Where Temple's bound loses for ¹A′, ³A′ and ³A″ in LiH₂³⁺ (triangle with sides R and 3R/2 at 120°, R = 1.25 bohr)

Two electrons move in the continuum around fixed nuclei: H(1) is a distance R from H(2) and Li is 3R/2 from it, at an angle of 120°, where R = 1.25. In atomic units Ĥ = h₁ + h₂ + 1/r₁₂, with h = −∇²/2 − 1/r_H(1) − 1/r_H(2) − 3/r_Li. Energies omit the nuclear repulsion, 1/1.25 + 3/1.875 + 3/2.724 ≈ 3.501. The point group is Cs, with H(1) at (1.84, 0, 0), H(2) at (0.78, −0.66, 0) and Li at (−0.87, 0.22, 0). In each of the sectors ¹A′ (totally symmetric), ³A′ and ³A″ (transforming like z), the levels are E₀ ≤ E₁ ≤ …, with each multiplet counted once. How is a trial function's residual spread over kinetic energy, and what does weighting it gain?

Bounds are rounded outwards (lower ones and ρ down, upper ones up), and gaps and percentages come from the printed numbers. Gaps, w and w·m are rounded up, and shares of ‖r‖² down.

Certified lower bounds on the levels of h include −5.413 (1a′), −2.780 (2a′), −2.013 (3a′), −1.969 (1a″), −1.801 (4a′), −1.348 (2a″) and −1.134 (3a″). Their sums bound the levels of Ĥ, as the repulsion is positive. Bazley's projection, 1/r₁₂ ≥ (Q r₁₂ Q)⁻¹ with Q spanned by the pairs of 36 orbitals, restores part of it:

sector | some low configurations without repulsion | Bazley's E₀ ≥ | Bazley's E₁ ≥
¹A′ | (1a′)² −10.826, 1a′ 2a′ −8.193, 1a′ 3a′ −7.426 | −9.266 | −7.636
³A′ | 1a′ 2a′ −8.193, 1a′ 3a′ −7.426, 1a′ 4a′ −7.214 | −7.672 | −6.859
³A″ | 1a′ 1a″ −7.382, 1a′ 2a″ −6.761, 1a′ 3a″ −6.547 | −6.764 | −6.333

For a normalized ψ of K symmetrized correlated Gaussians, λ = ⟨Ĥ⟩ is an upper bound and r = (Ĥ − λ)ψ is the residual. If λ < ρ ≤ E₁, then (Ĥ − E₀)(Ĥ − ρ) ≥ 0, which gives Temple's E₀ ≥ λ − ‖r‖²/(ρ − λ). Even with half its kinetic energy, h is certified to stay above −10.9. So with T the electrons' kinetic energy and any s > 0, Ĥ + c ≥ (T + s)/2 for c = 21.8 + s/2. Dividing the product by Ĥ + c discounts the residual's short wavelengths, and gives the weighted bound E₀ ≥ λ − μ(ρ + c)/(ρ − λ) for a certified μ ≥ 2⟨r|(T + s)⁻¹|r⟩. Both norms are rounded up far enough to cover the rounding of λ.

Both norms come from m(t) = ⟨r|exp(−tT)|r⟩, in which kinetic energies above about 1/t are damped: ‖r‖² = m(0), and μ must be at least 2∫exp(−st)m(t)dt over t > 0. That integrand is convex, so trapezoids overestimate it, and any μ ≥ Σ w·m will do. The weight w is exp(−st) times the lengths of the intervals beside t, with 2/s for the unbounded one. Each sector's first table has m for several bases, and that sum for the largest, all rounded up. Its second compares some smaller bases' gaps with their error, estimated by the height δ of their λ above the best one.

¹A′ has ρ = −7.636, s = 5 and c = 24.3:

t | m, K = 8 | m, K = 32 | m, K = 128 | w | w·m
0 | 13.1 | 3.23 | 0.412 | 1.00×10⁻⁶ | 4.12×10⁻⁷
1×10⁻⁶ | not computed | not computed | 0.0255 | 5.00×10⁻⁶ | 1.28×10⁻⁷
5×10⁻⁶ | not computed | not computed | 0.00699 | 1.90×10⁻⁵ | 1.33×10⁻⁷
2×10⁻⁵ | not computed | 0.524 | 0.00236 | 9.50×10⁻⁵ | 2.25×10⁻⁷
0.0001 | 5.29 | 0.138 | 0.000763 | 0.000480 | 3.67×10⁻⁷
0.0005 | 1.93 | 0.0359 | 0.000257 | 0.00190 | 4.89×10⁻⁷
0.002 | 0.723 | 0.0110 | 9.33×10⁻⁵ | 0.00941 | 8.78×10⁻⁷
0.01 | 0.159 | 0.00240 | 2.38×10⁻⁵ | 0.0457 | 1.09×10⁻⁶
0.05 | 0.0255 | 0.000481 | 4.46×10⁻⁶ | 0.148 | 6.61×10⁻⁷
0.2 | 0.00516 | 8.02×10⁻⁵ | 6.31×10⁻⁷ | 0.203 | 1.29×10⁻⁷

The sum is at most 4.52×10⁻⁶. With μ = 4.52×10⁻⁶ and λ = −9.1028725 the gap is 4.52×10⁻⁶·16.664/1.4668725 ≤ 0.0000514, against Temple's 0.412/1.4668725 ≤ 0.281. So E₀ ∈ [−9.1029239, −9.1028725].

K | λ | δ | ‖r‖² | μ | Temple gap/δ | weighted gap/δ
2 | −8.903 | 0.200 | 35.8 | 0.399 | 141 | 26
4 | −9.051 | 0.0519 | 23.1 | 0.111 | 315 | 25
8 | −9.091 | 0.0119 | 13.1 | 0.0265 | 757 | 26
16 | −9.1008 | 0.00207 | 7.30 | 0.00443 | 2408 | 24
32 | −9.10265 | 0.000223 | 3.23 | 0.000551 | 9876 | 28

³A′ has ρ = −6.859, s = 5 and c = 24.3:

t | m, K = 16 | m, K = 64 | m, K = 256 | w | w·m
0 | 6.80 | 1.03 | 0.286 | 1.00×10⁻⁶ | 2.86×10⁻⁷
1×10⁻⁶ | not computed | not computed | 0.0178 | 5.00×10⁻⁶ | 8.90×10⁻⁸
5×10⁻⁶ | not computed | not computed | 0.00555 | 1.90×10⁻⁵ | 1.06×10⁻⁷
2×10⁻⁵ | not computed | 0.147 | 0.00213 | 9.50×10⁻⁵ | 2.03×10⁻⁷
0.0001 | 2.14 | 0.0740 | 0.000724 | 0.000480 | 3.48×10⁻⁷
0.0005 | 0.733 | 0.0218 | 0.000270 | 0.00190 | 5.13×10⁻⁷
0.002 | 0.350 | 0.00666 | 0.000113 | 0.00941 | 1.07×10⁻⁶
0.01 | 0.0962 | 0.00158 | 3.24×10⁻⁵ | 0.0457 | 1.49×10⁻⁶
0.05 | 0.0170 | 0.000353 | 5.69×10⁻⁶ | 0.148 | 8.43×10⁻⁷
0.2 | 0.00326 | 6.82×10⁻⁵ | 7.16×10⁻⁷ | 0.203 | 1.46×10⁻⁷

The sum is at most 5.10×10⁻⁶. With μ = 5.10×10⁻⁶ and λ = −7.650606 the gap is 5.10×10⁻⁶·17.441/0.791606 ≤ 0.000113, against Temple's 0.286/0.791606 ≤ 0.362. So E₀ ∈ [−7.650719, −7.650606].

K | λ | δ | ‖r‖² | μ | Temple gap/δ | weighted gap/δ
1 | −6.875 | 0.776 | 25.0 | 1.14 | 2014 | 1601
2 | −7.427 | 0.224 | 24.3 | 0.364 | 191 | 50
4 | −7.560 | 0.0906 | 17.3 | 0.119 | 272 | 33
8 | −7.618 | 0.0326 | 11.8 | 0.0505 | 477 | 36
32 | −7.6493 | 0.00131 | 2.86 | 0.00280 | 2763 | 47

³A″ has ρ = −6.333, s = 5 and c = 24.3:

t | m, K = 16 | m, K = 64 | m, K = 256 | w | w·m
0 | 5.57 | 1.05 | 0.401 | 5.00×10⁻⁶ | 2.01×10⁻⁶
5×10⁻⁶ | not computed | not computed | 0.0137 | 2.00×10⁻⁵ | 2.74×10⁻⁷
2×10⁻⁵ | not computed | 0.0696 | 0.00434 | 9.50×10⁻⁵ | 4.13×10⁻⁷
0.0001 | 1.33 | 0.0264 | 0.00146 | 0.000480 | 7.01×10⁻⁷
0.0005 | 0.312 | 0.0107 | 0.000566 | 0.00190 | 1.08×10⁻⁶
0.002 | 0.111 | 0.00442 | 0.000258 | 0.00941 | 2.43×10⁻⁶
0.01 | 0.0313 | 0.00124 | 8.57×10⁻⁵ | 0.0457 | 3.92×10⁻⁶
0.05 | 0.00920 | 0.000272 | 2.12×10⁻⁵ | 0.148 | 3.14×10⁻⁶
0.2 | 0.00191 | 5.08×10⁻⁵ | 4.32×10⁻⁶ | 0.203 | 8.77×10⁻⁷

The sum is at most 1.49×10⁻⁵. With μ = 1.49×10⁻⁵ and λ = −6.745896 the gap is 1.49×10⁻⁵·17.967/0.412896 ≤ 0.000649, against Temple's 0.401/0.412896 ≤ 0.972. So E₀ ∈ [−6.746545, −6.745896].

K | λ | δ | ‖r‖² | μ | Temple gap/δ | weighted gap/δ
2 | −6.553 | 0.193 | 22.9 | 0.313 | 539 | 132
4 | −6.684 | 0.0619 | 16.4 | 0.0900 | 755 | 74
8 | −6.729 | 0.0169 | 8.36 | 0.0225 | 1249 | 60

At most 2.72 m(t) of ‖r‖² can lie at kinetic energies T < 1/t, so the rest lies higher. That share is shown for the largest basis, using a lower bound on its ‖r‖². The table also gives the factors by which the error and the two norms fall as K grows, and the enclosure's width relative to the ionization energy (the ion's ground energy, from a separate trial function, less this level's upper bound: −5.406 + 9.102 = 3.696 for ¹A′, −5.406 + 7.650 = 2.244 for ³A′, −5.406 + 6.745 = 1.339 for ³A″).

sector | share of ‖r‖² | K | δ falls by | μ by | ‖r‖² by | width | seconds for the largest basis
¹A′ | 1 − 2.72·0.0255/0.411 ≥ 83% at T > 1000000 | 8 → 32 | 53 | 48 | 4.1 | 0.0014% | 15
³A′ | 1 − 2.72·0.0178/0.285 ≥ 83% at T > 1000000 | 4 → 32 | 69 | 43 | 6.0 | 0.0050% | 45
³A″ | 1 − 2.72·0.0137/0.400 ≥ 90% at T > 200000 | 2 → 8 | 11 | 14 | 2.7 | 0.048% | 71